The Hartree–Fock weight in indene, from energy moments

Indene, C₉H₈, has the SMILES C1=Cc2ccccc2C1, whose order numbers its heavy atoms. Its heavy atoms are held planar, with these (x, y, z) in Å and their images under x → −x: C1 (0, 0.15, 2.40), C2 (0, 1.22, 1.58), C3 (0, 0.78, 0.18), C4 (0, 1.49, −1.02), C5 (0, 0.79, −2.23), C6 (0, −0.61, −2.23), C7 (0, −1.33, −1.03), C8 (0, −0.64, 0.17), C9 (0, −1.13, 1.60), H on C9 (0.88, −1.75, 1.82). The other hydrogens lie on the outer bisectors, with C–H = 1.09 Å. π means odd in x. Ĥ is the Coulomb Hamiltonian of 8 of its 10 valence π electrons (54 electrons in all are frozen) in 8 orbitals: π₂² π₃² π₄² π₅² of Hartree–Fock (RHF) in 6-31G, and the lowest 4 of the 5 virtual π combinations closest to the STO-3G space. Its rounded integrals define a finite-basis problem, not the continuum one. Energies are in mEh, with totals counted from E(RHF) = −345.336 Eh. The Fock levels are π₂ −490, π₃ −398 (33% on C2), π₄ −326 (25% each on C5 and C7), π₅ −290 (24% on C1), π₆ 195 (25% on C1), π₇ 238, π₈ 321 (32% on C2) and π₉ 475 (22% on C3). Percentages are uncertified weights of orbitals on atoms and, below, of vectors in excitations i → a of the RHF determinant (only the largest are listed).

ψ is the lowest of 1764 ¹A′ states (in Cs), with energy E₀. Bound w = |⟨Φ|ψ⟩|², for the RHF determinant Φ, from its Lanczos coefficients a_k (diagonal) and b_k, which encode its energy moments, and a sharp floor under the second level. Bounds are rounded outwards. Widths are taken from the printed bounds; other table entries, intermediate steps and diagnostics use unrounded values.

As exceptions, (V/D)², the share of the variance and the share of the slack come from the printed numbers.

The second ¹A′ level (34% π₄ → π₆), rounded down, is β = 143. A verified Cholesky factorization of Ĥ − β plus a rank-one term proves that only ψ lies below it (this step needs the whole matrix, and is not timed below). So w is Φ's whole weight below 143. These are the heaviest excitations in ψ, each with the norm V and mean energy D of its part of ĤΦ, and the first-order weight (V/D)² (all uncertified):
excitation | coupling V | energy D | (V/D)² | weight in ψ
π₃ π₅ → π₆ π₈ | 87 | 918 | 0.0090 | 0.018
π₄² → π₇² | 77 | 653 | 0.014 | 0.015
π₄ π₅ → π₆ π₇ | 69 | 660 | 0.011 | 0.014
π₅² → π₆² | 55 | 544 | 0.010 | 0.013
π₂ π₄ → π₇ π₉ | 65 | 1172 | 0.0031 | 0.0072

Their V² make up 39% of the variance, b₁² = 256.01². With a₁ = 0, Cantelli's inequality gives w ≥ 143²/(143² + 256.01²) ≈ 0.237. Next, a₂ = 815.66, so the Ritz values are 407.83 ∓ √(407.83² + 256.01²) = −73.70 and 889.36. As E₀ is below the first, averaging (Ĥ − 889.36)² in Φ gives w ≤ (256.01² + 889.36²)/963.06² ≈ 0.924 (Gauss). For the other side, the pivots of the Lanczos matrix minus β start from d₁ = −143, with d₂ = 815.66 − 143 + 256.01²/143 = 1131.0. Closing the chain with a* = β + b₂²/d₂ = 143 + 413.16²/1131.0 = 293.9 makes β an eigenvalue, with the levels −123.6, 143 and 1090.2 (Gauss–Radau) and the lowest eigenvector (1, −0.4827, 0.4777). No spectrum with these moments has less weight below β (Chebyshev–Markov–Stieltjes), so w ≥ 1/(1 + 0.4827² + 0.4777²) ≈ 0.684.

Repeating this for 8 steps (8 ms to find a_k and b_k), the lowest levels also enclose E₀ (Lehmann, Ritz). The last column uses the uncertified w = 0.8792:
k | a_k | b_k | d_k | a* | E₀ ≥ | E₀ ≤ | w ≥ | w ≤ | width/(1 − w)
1 | 0 | 256 | −143 | −315 | −458.4 | 0 | 0.237 | 1 | 6.3
2 | 816 | 413 | 1131 | 294 | −123.6 | −73.6 | 0.684 | 0.924 | 2.0
3 | 1292 | 624 | 998 | 533 | −95.2 | −84.4 | 0.821 | 0.894 | 0.60
4 | 1647 | 734 | 1113 | 627 | −89.6 | −86.8 | 0.860 | 0.884 | 0.20
5 | 1977 | 825 | 1350 | 647 | −88.05 | −87.39 | 0.8739 | 0.8805 | 0.055
6 | 2104 | 808 | 1457 | 591 | −87.66 | −87.51 | 0.8780 | 0.8797 | 0.014
7 | 1776 | 830 | 1185 | 724 | −87.582 | −87.542 | 0.87886 | 0.87936 | 0.0041
8 | 1916 | 872 | 1192 | 781 | −87.563 | −87.551 | 0.87910 | 0.87927 | 0.0014

At k = 3, 80% of the slack is in the lower bound, whose spectrum puts 0.10 at 143. The true second level has 3.8×10⁻⁵, and the heaviest excited levels have 0.0085 at 387 (12% π₅² → π₆²), 0.027 at 422 (15% π₅² → π₆²) and 0.0082 at 586 (12% π₃ π₅ → π₆ π₈), uncertified. Lowering β to 28 or −41 would leave w ≥ 0.684 or 0.299. Knowing E₀ = −87.56 would give Eckart's w ≥ 143/230.56 ≈ 0.620, and Gordon's w ≤ 1/(1 + (87.56/256.01)²) ≈ 0.896, and then [0.844, 0.883] at k = 2, [0.8714, 0.8799] at k = 3 and [0.8773, 0.8794] at k = 4.